Zero-range trimers of two identical ⁴¹K bosons and one ⁶Li atom

Two identical ⁴¹K bosons and one ⁶Li atom are at rest in the continuum, with orbital angular momentum L = 0. Units are such that ħ²/2m = 6/41 and 1. The ⁴¹K–⁶Li pairs alone have zero-range s-wave forces, which act only while the third particle's wave number q is below Λ = 1. The scattering length is a = −50, −200, −1000, ∞, 5000, 100 or 20. Enclose the trimers' energies E = −B.

Bounds and ranges are rounded outwards (lower ends down, upper ends up), with λ rounded up. Percentage excesses and successive ratios come from the printed bounds.

Counting levels. Below the dimer threshold, the number of levels under −B equals the number of eigenvalues above 1 of the Skorniakov–Ter-Martirosian kernel K(q, q′) on 0 < q < Λ (Birman–Schwinger). With k = ħ²/2m, a pair ij and its spectator l have kinetic energy κp² + νq², where κ = kᵢ + kⱼ and ν = kₗ + kᵢkⱼ/κ, and d(q) is the pair's inverse scattering amplitude. Passing a particle k from a pair κ to a pair κ′ contributes w/(π sin φ) times the Legendre function Q₀(z) = artanh(1/z), where sin φ = k/√(κκ′) and w counts the exchanges:
⁴¹K–⁶Li has κ = 47/41 and ν ≈ 0.2740, so d(q) = √(0.2390q² + (41/47)B) − 1/a;
w = 1 and sin φ ≈ 0.8723 give K ≈ 0.3649 Q₀[((47/41)q² + (47/41)q′² + B)/(2qq′)]/√(d(q) d(q′)).
These decimals are rounded, and everything is calculated from the unrounded κ, ν and sin φ.

Scale invariance. At B = 1/a = 0 and without the cut-off, K multiplies q^(is − 1/2) by 2w sinh(φs)/[s sin 2φ cosh(πs/2)]. At s = 0 and φ ≈ 1.0600 this becomes 2wφ/sin 2φ, which is at most λ = 2.486. It falls to 1 at s₀ ∈ [1.15634, 1.15635], so when every a is infinite there is an Efimov tower, with energy ratios tending to exp(2π/s₀) ≈ 229.0. Since Q₀ is positive and falls as B grows, Schur's test rules out levels below −B if d(q) ≥ λq√(ν/κ) for all q < Λ. Take a = 100, where the threshold is at B ≈ 0.0001146. The worst q is Λ, so B ≤ κ(λΛ√(ν/κ) + 1/a)² − νΛ² ≤ 1.45.

Sharper tests. A trace of K² or K⁴ below 1 also excludes levels. For two-sided bounds, K is interpolated at n Gauss points on each of about 7 panels (more at shallower depths). Analyticity bounds the error in the Hilbert–Schmidt norm by a δ ∝ 3⁻ⁿ, and no eigenvalue moves by more. For the lowest level:
test | B ≥ | B ≤ | its excess over the best lower bound | time
Schur's test | – | 1.45 | 5501% | <0.01 s
tr K² < 1 | – | 0.0287 | 11% | 0.03 s
tr K⁴ < 1 | – | 0.025972 | 0.32% | 0.03 s
n = 7, δ ≈ 0.093 | 0.016 | 0.040 | 54% | 0.05 s
n = 10, δ ≈ 0.0035 | 0.0254 | 0.0264 | 2.0% | 0.05 s
n = 14, δ ≈ 4.3×10⁻⁵ | 0.025885 | 0.025896 | 0.022% | 0.05 s
n = 19, δ ≈ 1.8×10⁻⁷ | 0.02589023 | 0.02589033 | 0.00039% | 0.08 s
At that level K's largest eigenvalues in size are about 1.000, 0.239, 0.070, 0.023 and 0.008; all but the 1 are slack in the traces. As the depth below threshold shrinks, the three highest eigenvalues rise (uncertified; the trace runs over all, unrounded):
depth | first | second | third | tr K²
3 | 0.0350 | 0.00030 | 3.9×10⁻⁶ | 0.001223
0.3 | 0.3236 | 0.0276 | 0.00332 | 0.1055
0.03 | 0.9576 | 0.2199 | 0.0619 | 0.9695
0.003 | 1.533 | 0.5726 | 0.2263 | 2.743
0.0003 | 2.039 | 1.016 | 0.4832 | 5.507
3×10⁻⁶ | 3.905 | 1.846 | 1.019 | 20.15
3×10⁻⁸ | 5.115 | 2.035 | 1.155 | 32.22

The spectrum, with n = 19 (14 for the last column) and up to five levels. Depths are measured from the threshold.
a | threshold B | depths of the levels | any other is shallower than
−50 | 0 | [0.01583, 0.01584] | 3×10⁻¹²
−200 | 0 | [0.02065, 0.02066]; [3.549×10⁻⁶, 3.550×10⁻⁶] | 3×10⁻¹²
−1000 | 0 | [0.02201, 0.02202]; [7.079×10⁻⁵, 7.080×10⁻⁵] | 3×10⁻¹²
∞ | 0 | [0.022358, 0.022359]; [9.3866×10⁻⁵, 9.3869×10⁻⁵]; [4.0985×10⁻⁷, 4.0988×10⁻⁷]; [1.7898×10⁻⁹, 1.7900×10⁻⁹]; [7.8163×10⁻¹², 7.8174×10⁻¹²] | –
5000 | 4.585×10⁻⁸ | [0.02242, 0.02243]; [9.870×10⁻⁵, 9.871×10⁻⁵]; [7.297×10⁻⁷, 7.299×10⁻⁷]; [1.739×10⁻⁸, 1.740×10⁻⁸] | 5×10⁻¹²
100 | 0.0001146 | [0.02577, 0.02578]; [0.0003241, 0.0003242]; [3.912×10⁻⁶, 3.913×10⁻⁶] | 1×10⁻⁸
20 | 0.002866 | [0.03888, 0.03889]; [0.0008855, 0.0008856] | 3×10⁻⁷
At a = ∞ successive ratios lie in [238.1, 238.3], [229.0, 229.1], [228.9, 229.1] and [228.9, 229.1], against the limit of about 229.0. At a = −50, −200 and −1000 the trimer is Borromean, as no pair binds.